Quantum Max Cut on a polyhedron of 14 triangles and 3 quadrilaterals

On 12 qubits, hᵢⱼ = (1 − SWAPᵢⱼ)/2 projects on a singlet. Bound the top eigenvalue λ of Σ hᵢⱼ over the 27 edges 1–2, 1–3, 1–5, 2–3, 2–6, 3–4, 4–5, 4–6, 4–8, 4–9, 5–6, 5–7, 5–9, 6–7, 6–8, 7–8, 7–9, 7–11, 7–12, 8–9, 8–10, 8–12, 9–10, 9–11, 10–11, 10–12, 11–12.

Bounds are rounded outwards (lower ones down, upper ones up). Percentages come from the printed bounds, and the share of λ that the matching achieves is rounded down.

Any state's score bounds λ from below. A maximum cut, {1,3,6,8,9,11,12} | {2,4,5,7,10}, misses 1–3, 4–5, 5–7, 6–8, 8–9, 8–12, 9–11, 11–12, and scores 19/2 as a product state. Singlets on the matching 1–5, 2–6, 3–4, 7–12, 8–10, 9–11 leave 1/4 on the other edges, and score 6 + 21/4 = 11.25.

From above, a star of d edges has Σh ≤ (d+1)/2, so the positive parts of 2⟨h⟩ − 1 form a fractional matching. Its dual, yᵢ + yⱼ ≥ 1 with y = 1/2 on every vertex, gives λ ≤ (27 + 6)/2 = 16.5.

Squares of Hermitian operators are nonnegative, and expand by h² = h and {hᵢⱼ, hᵢₖ} = (hᵢⱼ + hᵢₖ − hⱼₖ)/2. Images are under the 6 symmetries generated by (1 2)(5 6)(8 9)(11 12) and (1 3)(4 5)(7 8)(10 11).
  (9 − 5h₁,₅ − 2(h₄,₅ + h₅,₆) − 3(h₅,₇ + h₅,₉))² = 81 − 40h₁,₅ − 19(h₄,₅ + h₅,₆) − 27(h₅,₇ + h₅,₉) − 5(h₁,₄ + h₁,₆) − 7.5(h₁,₇ + h₁,₉) − 2h₄,₆ − 3(h₄,₇ + h₄,₉ + h₆,₇ + h₆,₉) − 4.5h₇,₉, weight 6, 3 images
  (5 − (h₄,₈ + h₆,₈) − 2(h₇,₈ + h₈,₉ + h₈,₁₀ + h₈,₁₂))² ≤ 25 − 4.5(h₄,₈ + h₆,₈) − 8(h₇,₈ + h₈,₉ + h₈,₁₀ + h₈,₁₂) − 0.5h₄,₆ − (h₄,₉ + h₆,₇) − 2(h₇,₉ + h₇,₁₂ + h₉,₁₀ + h₁₀,₁₂) (non-edges dropped), weight 12, 3 images
  (3 − 2(h₁,₂ + h₁,₃ + h₂,₃))² = 9 − 6(h₁,₂ + h₁,₃ + h₂,₃), weight 41
  (3 − 2(h₇,₁₁ + h₇,₁₂ + h₁₁,₁₂))² = 9 − 6(h₇,₁₁ + h₇,₁₂ + h₁₁,₁₂), weight 21, 3 images
  (3 − 2(h₁₀,₁₁ + h₁₀,₁₂ + h₁₁,₁₂))² = 9 − 6(h₁₀,₁₁ + h₁₀,₁₂ + h₁₁,₁₂), weight 16
The weighted sum is ≥ 0, with constant 3×6×81 + 3×12×25 + 41×9 + 3×21×9 + 16×9 = 3438. Dropping non-edges, each coefficient of −h should reach 246:
  1–2, 1–3, 2–3: 41×6 = 246
  1–5, 2–6, 3–4: 6×40 = 240, short by 6 each
  4–5, 4–6, 5–6: 2×6×19 + 6×2 + 12×0.5 = 246
  4–8, 4–9, 5–7, 5–9, 6–7, 6–8: 6×3 + 6×27 + 12×4.5 + 12×1 = 246
  7–8, 7–9, 8–9: 6×4.5 + 2×12×8 + 12×2 = 243, short by 3 each
  7–11, 7–12, 8–10, 8–12, 9–10, 9–11: 12×2 + 12×8 + 21×6 = 246
  10–11, 10–12, 11–12: 12×2 + 21×6 + 16×6 = 246
Since h ≤ 1, λ ≤ (3438 + 27)/246 < 14.0854.

Diagonalization certifies 13.1717 ≤ λ ≤ 13.1718. Measured from the lower end, the stars are 25% off and these squares 6.9%. At level k of a hierarchy, a semidefinite program finds the best sum of squares of degree-k polynomials in Paulis or swaps:
  Pauli level 1 (16 moments): λ ≤ 18.0001, 37% off
  swap level 1 (286 moments): λ ≤ 13.3779, 1.6% off
  Pauli level 2 (286 moments, 0.2 s): λ ≤ 13.2712, 0.76% off

Uncertified ⟨h⟩ at swap level 1 (in brackets, the top eigenstate), for one edge of each symmetry class: 0.48 (0.46) on 1–2, 0.79 (0.80) on 1–5, 0.42 (0.43) on 4–5, 0.43 (0.38) on 4–8, 0.43 (0.46) on 7–8, 0.49 (0.48) on 7–11, 0.50 (0.50) on 10–11.

Total spin 6 scores 0. For each lower total spin S, the top eigenvalue, and its bound from swap level 1 with ⟨hS²⟩ = S(S+1)⟨h⟩ imposed:
  S = 5, irrep [11,1], dimension 12 − 1 = 11: x/2 ≈ 3.968, where x³ − 16x² + 80x − 127 = 0; bound 4.042
  S = 4, irrep [10,2], dimension 66 − 12 = 54: 7.028; bound 7.293
  S = 3, irrep [9,3], dimension 220 − 66 = 154: 9.450; bound 9.824
  S = 2, irrep [8,4], dimension 495 − 220 = 275: 11.260; bound 11.659
  S = 1, irrep [7,5], dimension 792 − 495 = 297: 12.460; bound 12.855
  S = 0, irrep [6,6], dimension 924 − 792 = 132: 13.172; bound 13.369
Only S = 0 has a bound reaching λ.

By the printed squares alone, the matching achieves 11.25/14.0854 ≥ 79.8% of λ.